Bound states of a network with ten attractive vertices and one lead

The wires are AB, AC, BE, CD, DH, EF, FG, FH, GI, GJ, JK, KL of length 1. A half-infinite lead starts at F. A continuous ψ has the energy ∫ψ′² + Σαψ(vertex)², with α = −3/2 at A, D, G, H, J and K; α = −1 at E and F; α = −1/2 at B and C; α = 0 at I and L. Count the levels λ = −κ² below the continuum, and bound them.

Bounds on λ and κ are rounded outwards (lower ones down, upper ones up), and for the supersolution κ coth κℓ is rounded down and κ/sinh κℓ up. Percentages and factors come from the printed bounds, and are rounded up.

For given vertex values, named after the vertices, the least energy is approached with ψ linear on the wires and nearly constant on the leads:

A²/2 + 3B²/2 + 3C²/2 + D²/2 + E² + 2F² + 3G²/2 + H²/2 + I² + J²/2 + K²/2 + L² − 2AB − 2AC − 2BE − 2CD − 2DH − 2EF − 2FG − 2FH − 2GI − 2GJ − 2JK − 2KL
= (I − G)² + (L − K)² − (1/2)(K + 2J)² + (5/2)(J − 2G/5)² + (1/10)(G − 10F)² + (1/2)(A − 2B − 2C)² − (1/2)(B + 4C + 2E)² + (15/2)(C − 2D/15 + 8E/15)² + (11/30)(D + 16E/11 − 30H/11)² + (1/11)(E − 11F + 16H)² − 19(F − 15H/19)² − (519/38)H².

With four negative squares, there are exactly four negative levels.

Cutting every wire at its midpoint lowers all levels, and forcing ψ = 0 at a vertex's neighbours raises the lowest. Either way, each attractive vertex is left at the centre of a star, whose κ solves one equation.

vertex | cut star | pinned star
A, D, H, J, K | κ[2 tanh(κ/2)] = 3/2, κ ≤ 1.307 | unbound: Σ1/ℓ = 2 ≥ 3/2
B, C | κ[2 tanh(κ/2)] = 1/2, κ ≤ 0.723 | unbound: Σ1/ℓ = 2 ≥ 1/2
E | κ[2 tanh(κ/2)] = 1, κ ≤ 1.044 | unbound: Σ1/ℓ = 2 ≥ 1
F | κ[1 + 3 tanh(κ/2)] = 1, κ ≤ 0.553 | unbound: Σ1/ℓ = 3 ≥ 1
G | κ[3 tanh(κ/2)] = 3/2, κ ≤ 1.044 | unbound: Σ1/ℓ = 3 ≥ 3/2

So λ₁ ≥ −1.71. No pinned star binds, though the network does.

For given vertex values, the least energy plus κ²∫ψ² is a quadratic form. Its matrix Q has the diagonal α + κ×(leads) + Σκ coth κℓ and the off-diagonals −κ/sinh κℓ. At κ = 1.12, (κ coth κℓ, κ/sinh κℓ) is (1.386, 0.818) for ℓ = 1. Rounded down and applied to (17, 10, 16, 26, 10, 11, 22, 24, 13, 47, 50, 30), Q gives

A: 1.272×17 − 0.818×(10 + 16) = 0.356
B: 2.272×10 − 0.818×(17 + 10) = 0.634
C: 2.272×16 − 0.818×(17 + 26) = 1.178
D: 1.272×26 − 0.818×(16 + 24) = 0.352
E: 1.772×10 − 0.818×(10 + 11) = 0.542
F: 4.278×11 − 0.818×(10 + 22 + 24) = 1.25
G: 2.658×22 − 0.818×(11 + 13 + 47) = 0.398
H: 1.272×24 − 0.818×(26 + 11) = 0.262
I: 1.386×13 − 0.818×22 = 0.022
J: 1.272×47 − 0.818×(22 + 50) = 0.888
K: 1.272×50 − 0.818×(47 + 30) = 0.614
L: 1.386×30 − 0.818×50 = 0.68

Such a positive vector with no negative row (a supersolution) makes Q positive semidefinite, so λ₁ ≥ −1.2544. In general Q has one negative pivot for each level below −κ². Take the pivots from A to L.

At κ = 1.108 they are 1.26, 1.72, 1.56, 0.825, 1.30, 3.73, 2.46, 0.190, 1.08, 0.878, 0.490, 0.0036, and at 1.107 the negative one is L's −0.012, so −1.2277 ≤ λ₁ ≤ −1.2254.
At κ = 1.069 they are 1.21, 1.64, 1.44, 0.727, 1.19, 3.55, 2.37, −0.059, 1.17, 0.995, 0.513, 0.0058, and at 1.068 the negative ones are H's −0.067 and L's −0.034, so −1.1428 ≤ λ₂ ≤ −1.1406.
At κ = 0.728 they are 0.841, 0.842, −0.342, 3.30, 1.22, 2.55, 1.68, 0.0060, 0.052, −24.2, 0.876, 0.211, and at 0.727 the negative ones are C's −0.35, I's −8.9 and L's −0.69, so −0.5300 ≤ λ₃ ≤ −0.5285.
At κ = 0.48 they are 0.651, 0.229, −8.63, 0.759, 0.670, 1.32, 1.03, −1.73, 0.191, −4.34, 0.865, 0.0043, and at 0.479 the negative ones are C's −8.7, H's −1.7, J's −4.5 and L's −0.0038, so −0.23040 ≤ λ₄ ≤ −0.22944.

Against those upper bounds, κ² of the deepest cut stars overstates the binding energies by at most 40%, 50%, a factor of 3.3 and a factor of 7.5, and the supersolution, with κ set just above the numerical ground state's, overstates the first by at most 2.4%.